A donor in a parabolic dot

The confinement has ω_x = 0.25, ω_y = 0.25 and ω_z = 0.1. In effective atomic units and without spin, H = ½p² + 0.03125x² + 0.03125y² + 0.005z² − 1/r. Enclose E, the lowest level with L_z = m = 2 and odd parity under z → −z, in the 3D continuum.

Bounds, including intermediate ones, are rounded outwards (lower ones down, upper ones up). Gaps and percentages come from the printed numbers.

Expanded, H = H₀ − 1/r with H₀ = ½p² + 0.03125ρ² + 0.005z², where ρ² = x² + y². Its transverse frequency is 0.25. Its spectrum in the sector starts at E₀ = 3·0.25 + 1.5·0.1 = 0.9.

Dropping the harmonic terms leaves the Coulomb level n = 4, so E ≥ −1/32. The tangent 0.03125ρ² ≥ 0.4841 − 1.875/ρ² turns |m| = 2 into 0.5 and n into 2.5, so dropping the well in z, E ≥ 0.4041. Giving 0.12p² to the attraction puts its level n = 4 at −0.03125/0.24. Then H₀ − 0.12p² starts at 0.9·√0.76 ≥ 0.7846. Together, E ≥ 0.6543. From above, the trial function r³ e^(−λr) with nℓ = 4f has ⟨H⟩ = 0.5λ² − 0.25λ + 0.50625/λ², and λ = 1.1 gives E ≤ 0.7484.

To prove E ≥ ε, show that H − ε has no negative eigenvalue. For a share t of the kinetic energy, write H − ε = [t(p² + λ²)/2 − 1/r] + W. The bracket is diagonal in the Sturmians, which are Coulomb functions with the common exponent λ and ⟨1/r⟩ = 1. Its entries are tλn − 1, with n = radial nodes + ℓ + 1, so only the first few are negative. If W ≥ 0, then W ≥ WP(PWP)⁻¹PW for any projector P (Aronszajn), and with P on a few Sturmians that leaves a finite matrix. For one function φ, with w = ⟨s, Wφ⟩ on each Sturmian s, the determinant changes sign, so that one negative eigenvalue is lifted, if ⟨φ, Wφ⟩ + Σw²/(tλn − 1) < 0. Sturmians left out of a table have w = 0.

Take t = 0.195, λ = 1.2 and ε = 0.667. Then H₀ − 0.0975p² starts at 0.9·√0.805 ≥ 0.80749. That is at least ε + tλ²/2 = 0.8074, so W ≥ 0. For the single Sturmian φ with nℓ = 4f,
  Wφ = [3.864/r − 1.387 + 0.03125ρ² + 0.005z²]φ.
The table has each operator's element between s and φ at λ = 1. By scaling, w is their sum with the weights −1.387/1.2 ≈ −1.1558, 0.03125/1.2³ ≈ 0.018084 and 0.005/1.2³ ≈ 0.0028935, plus 3.864 for s = φ.
s (nℓ) | overlap | ρ² | z² | w | tλn − 1 | w²/(tλn − 1)
4f | 4 | 60 | 30 | 0.4126 | −0.064 | −2.660
5f | −√2 | −45√2 | −45√2/2 | 0.3916 | 0.17 | 0.9021
6f | 0 | 30 | 15 | 0.5859 | 0.404 | 0.8497
6h | 0 | −12√5 | 12√5 | −0.4076 | 0.404 | 0.4112
7f | 0 | −√30 | −√30/2 | −0.1070 | 0.638 | 0.01795
7h | 0 | 2√15 | −2√15 | 0.1177 | 0.638 | 0.02171
The last column and ⟨φ, Wφ⟩ = 0.4126 add up to −0.045 < 0. That lifts the bracket's only negative entry, so E ≥ 0.667.

A mixture φ = Σ c·s does better, at t = 0.19, λ = 1.2 and ε = 0.669. Then H₀ − 0.095p² starts at 0.9·√0.81 ≥ 0.81000. That covers ε + tλ²/2 = 0.8058. With ⟨X⟩ for ⟨s, Xφ⟩ at λ = 1.2,
  w = ⟨s, Wφ⟩ = 0.972·n·c − 1.389⟨1⟩ + 0.03125⟨ρ²⟩ + 0.005⟨z²⟩.
s (nℓ) | c | ⟨1⟩ | ⟨ρ²⟩ | ⟨z²⟩ | w | tλn − 1 | w²/(tλn − 1)
4f | 10 | 35.69 | 388.0 | 217.3 | 2.518 | −0.088 | −72.05
5f | −2 | −18.35 | −428.5 | −255.4 | 1.101 | 0.14 | 8.659
6f | −1 | −1.464 | 151.8 | 114.7 | 1.519 | 0.368 | 6.270
6h | 1 | 5.000 | −95.18 | 253.2 | −2.821 | 0.368 | 21.63
7f | 0 | 2.282 | 60.28 | 8.875 | −1.242 | 0.596 | 2.588
7h | 0 | −1.4434 | −31.333 | −105.49 | 0.4983 | 0.596 | 0.4166
8f | 0 | 0 | −63.00 | −25.09 | −2.094 | 0.824 | 5.321
8h | 0 | 0 | 59.82 | −6.159 | 1.839 | 0.824 | 4.104
8k | 0 | 0 | −47.61 | 47.61 | −1.250 | 0.824 | 1.896
9f | 0 | 0 | 14.124 | 6.2341 | 0.4725 | 1.052 | 0.2122
9h | 0 | 0 | −17.015 | 8.7346 | −0.4880 | 1.052 | 0.2264
9k | 0 | 0 | 11.90 | −11.90 | 0.3124 | 1.052 | 0.093
Here Σ cw = 18.64 and the last column sums to −20.63. Their total is negative, so E ≥ 0.669.

Now P takes all Sturmians with n ≤ N. The upper bound is Rayleigh–Ritz's in the same shells, with its own λ, and both are checked in interval arithmetic.
N | functions | λ | t | lower | upper | gap/binding | seconds, given λ
4 | 1 | 1.2 | 0.195 | 0.6670 | 0.749 | 0.36 | 0.02
5 | 2 | 1.5 | 0.145 | 0.6690 | 0.718 | 0.22 | 0.02
6 | 4 | 1.2 | 0.191 | 0.6716 | 0.685 | 0.059 | 0.03
8 | 9 | 1.2 | 0.1903 | 0.67283 | 0.6752 | 0.010 | 0.03
10 | 16 | 1.5 | 0.1424 | 0.67326 | 0.67361 | 0.0015 | 0.04
13 | 30 | 2 | 0.09209 | 0.6733751 | 0.6733882 | 5.8e-5 | 0.05
17 | 56 | 1.5 | 0.1423 | 0.67337798 | 0.673378534 | 2.4e-6 | 0.09
23 | 110 | 2 | 0.092 | 0.67337849347 | 0.67337849372 | 1.1e-9 | 0.06
The binding energy obeys 0.22662150628 ≤ E₀ − E ≤ 0.22662150653, and relative gaps use its lower end. The earlier lower bounds fall short of the best upper one by 311% (free atom), 119% (tangent), 8.4% (shared kinetic energy), 2.8% (one-function projection) and 1.9% (mixture).

Keeping only the lowest angular momenta, at N = 13 and the same λ, with t searched afresh:
max ℓ | its weight in ψ at N = 23 (uncertified) | lower | upper
3 | 0.8994 | 0.6679 | 0.709
5 | 0.0928 | 0.67307 | 0.6779
7 | 0.0072 | 0.673354 | 0.67386
9 | 5.0e-4 | 0.6733747 | 0.673424

The best Ritz function's moments (uncertified), with the first trial's in brackets, are ⟨1/r⟩ ≈ 0.240 (0.275), ⟨ρ²⟩ ≈ 11.0 (12.4) and ⟨z²⟩ ≈ 10.7 (6.20).

Varying a factor on the confining frequencies:
factor | E₀ | binding at least | at most
0.3 | 0.27 | 0.13022 | 0.13023
0.7 | 0.63 | 0.19176 | 0.19179
1 | 0.9 | 0.22662 | 0.22663
1.4 | 1.26 | 0.26572 | 0.26574

The sector's lowest level of H + gρ² is concave in g, and its slope is the mean ⟨ρ²⟩. So the chords between lower bounds at ±g and E ≤ 0.67337849372 enclose that mean.
g | lower at g | lower at −g | mean ≥ | ≤
0.009 | 0.76643253012 | 0.56691844669 | 10.3 | 11.9
0.0009 | 0.68319715153 | 0.66342896527 | 10.90 | 11.06
0.00009 | 0.67436616010 | 0.67238951844 | 10.974 | 10.989